Delsarte–Yudin bounds for 48 particles on the sphere S⁵ with the Coulomb repulsion 1/r

N = 48 classical particles lie on the unit sphere in ℝ⁶, and r is the chord between two. The energy E sums 1/r over all 1128 pairs, and E₀ is its minimum.

Bounds are rounded outwards (lower ones down, upper ones up). Gaps come from the printed bounds.

With t = x·y = 1 − r²/2, a pair has f(t) = 1/(2 − 2t)^(1/2). The zonal polynomials of S⁵ are P₁ = t, P₂ = (6t² − 1)/5, P₃ = (8t³ − 3t)/5, P₄ = (80t⁴ − 48t² + 3)/35, P₅ = (24t⁵ − 20t³ + 3t)/7, P₆ = (112t⁶ − 120t⁴ + 30t² − 1)/21, … By the addition theorem, each structure factor S_k = 1 + (1/24) Σ_pairs P_k(t) is a sum of squares. For h = Σ c_k P_k,
E = 1152 c₀ − 24 h(1) + Σ_pairs (f − h) + 24 Σ_(k≥1) c_k S_k,
so E₀ ≥ 1152 c₀ − 24 h(1) if h ≤ f and c₁, c₂, … ≥ 0.

Where should h touch f? The uniform moments are ⟨t^j⟩ = 0, 1/6, 0, 1/16, 0, 1/32, … If S₁ to S_m vanished, a particle's 47 partners would have Σ t^j = 48⟨t^j⟩ − 1 = −1, 7, −1, 2, −1, 1/2, … up to j = m. Rule m, the Gauss or Radau quadrature for these sums, puts w partners at each root t of a polynomial. As f's derivatives are nonnegative, its Hermite interpolant there is an h ≤ f. Each has c_k ≥ 0, and proves E₀ ≥ 24 Σ w f. The last column is the rule's own 1 + Σ w P_(m+1)(t), which no real configuration can make negative. All entries are calculated from the unrounded t and w.
m | polynomial | t (w) | f(t) | lower bound | S_(m+1)
1 | 47t + 1 | −0.021 (47) | 0.6997 | 789.2 | −8.4
2 | (t + 1)(23t − 3) | −1 (6.31), 3/23 (40.69) | 0.5000, 0.7583 | 816.2 | −8.3
3 | 41t² + 5t − 6 | −0.448 (21.09), 0.326 (25.91) | 0.5876, 0.8616 | 833.13 | −2.0
4 | (t + 1)(24t² − t − 3) | −1 (1.27), −1/3 (23.82), 3/8 (21.9) | 0.5000, 0.6124, 0.8944 | 835.596 | −0.71
5 | 56t³ + 40t² − 11t − 5 | −0.821 (3.06), −0.281 (23.23), 0.387 (20.72) | 0.5240, 0.6248, 0.9035 | 835.972 | 2.8
At m = 6, the rule has a root outside (−1, 1). Rule 5 has S₇ = 2.2, S₈ = −0.53, S₉ = 0.61, S₁₀ = 1.4, S₁₁ = 1.1.

For an explicit h of degree 5, round the nodes to −0.8, −0.8, −0.3, −0.3, 0.4, 0.4 (doubled where h is tangent). Calculated unrounded and shown to 6 decimals, f's divided differences are
order 0: 0.527046, 0.527046, 0.620174, 0.620174, 0.912871, 0.912871
order 1: 0.146402, 0.186255, 0.238528, 0.418139, 0.760726
order 2: 0.079706, 0.104547, 0.256587, 0.48941
order 3: 0.049682, 0.1267, 0.332605
order 4: 0.064181, 0.171587
order 5: 0.089505
h = 0.527046 + 0.146402(t + 0.8) + 0.079706(t + 0.8)² + 0.049682(t + 0.8)²(t + 0.3) + 0.064181(t + 0.8)²(t + 0.3)² + 0.089505(t + 0.8)²(t + 0.3)²(t − 0.4)
= 0.706353 + 0.349715t + 0.269322t² + 0.26338t³ + 0.225291t⁴ + 0.089505t⁵
= 0.765321 + 0.465265 P₁ + 0.33708 P₂ + 0.21123 P₃ + 0.098565 P₄ + 0.026106 P₅.
Here f − h = (t + 0.8)²(t + 0.3)²(t − 0.4)² f⁽⁶⁾(ξ)/720 ≥ 0, h(1) = 1.90357 and E₀ ≥ 835.96.

Rule 5 violates S₈ ≥ 0. Linear programs go further, with h ≤ f proved in interval arithmetic.
degree | k > 5 held at S_k ≈ 0 | nearest shells t (w) with w ≥ 0.01, uncertified | lower bound | next S_k ≤ −0.002 (k ≤ 20) | seconds
8 | 8 | −0.759 (3.21), −0.273 (22.83), 0.388 (20.63) | 835.988 | – | 0.06

The best of 1000 numerical descents has, numerically, the same distances around every particle. Its pairs lie at t = −1 (×24), −0.494 (×48), −0.469 (×48), −0.412 (×192), −0.281 (×192), −0.193 (×48), −0.061 (×24), 0.061 (×24), 0.193 (×48), 0.281 (×192), 0.412 (×192), 0.469 (×48), 0.494 (×48), where f = 0.5000, 0.5785, 0.5833, 0.5950, 0.6247, 0.6473, 0.6864, 0.7298, 0.7872, 0.8341, 0.9223, 0.9708, 0.9942 (at the unrounded t). Its verified energy gives 835.988 ≤ E₀ ≤ 836.345. Random positions average 875.41, so the correlation energy (the amount that the upper bound saves) is 39.07. Relative to the correlation energy, the gap is 121% at degree 1, 52% at 2, 8.2% at 3, 1.9% at 4, 0.95% at 5 and 0.91% at 8.

Of the remaining gap of 0.357, Σ (f − h) supplies 87.5% (all shares are uncertified, and from unrounded values). Here the trial's pairs are assigned to the relaxed optimum's nearest shell in t:
r | partners, relaxed | partners, trial | share of gap
1.106 | 20.6 | 23 | 77.9%
1.596 | 22.8 | 23 | 9.6%
1.876 | 3.21 | 0 | 0%
2.000 | 0.34 | 1 | under 0.1%
The S_k supply 12.5%. Forbidding P_k at degree 8 adds the last column to the relative gap. A 0 means zero within the solvers' tolerance.
k | c_k | relaxed S_k | trial S_k | share of gap | loss
1 | 0.464 | 0 | 0 | 0% | 503%
2 | 0.335 | 0 | 0 | 0% | 109%
3 | 0.208 | 0 | 0 | 0% | 44%
4 | 0.0966 | 0 | 0.00093 | 0.6% | 7.2%
5 | 0.0255 | 0 | 0 | 0% | 1.0%
6 | 0 | 2.8 | 3.7 | 0% | 0
7 | 0 | 1.9 | 0 | 0% | 0
8 | 0.00135 | 0 | 1.3 | 11.9% | 0.039%

No slack term can exceed the gap, so a ground state has every r ≥ 0.52 (by interval bounds on the last f − h; the trial's least is 1.006) and S₁ ≤ 0.357/(24c₁) ≤ 0.033, or |Σx| ≤ 1.3.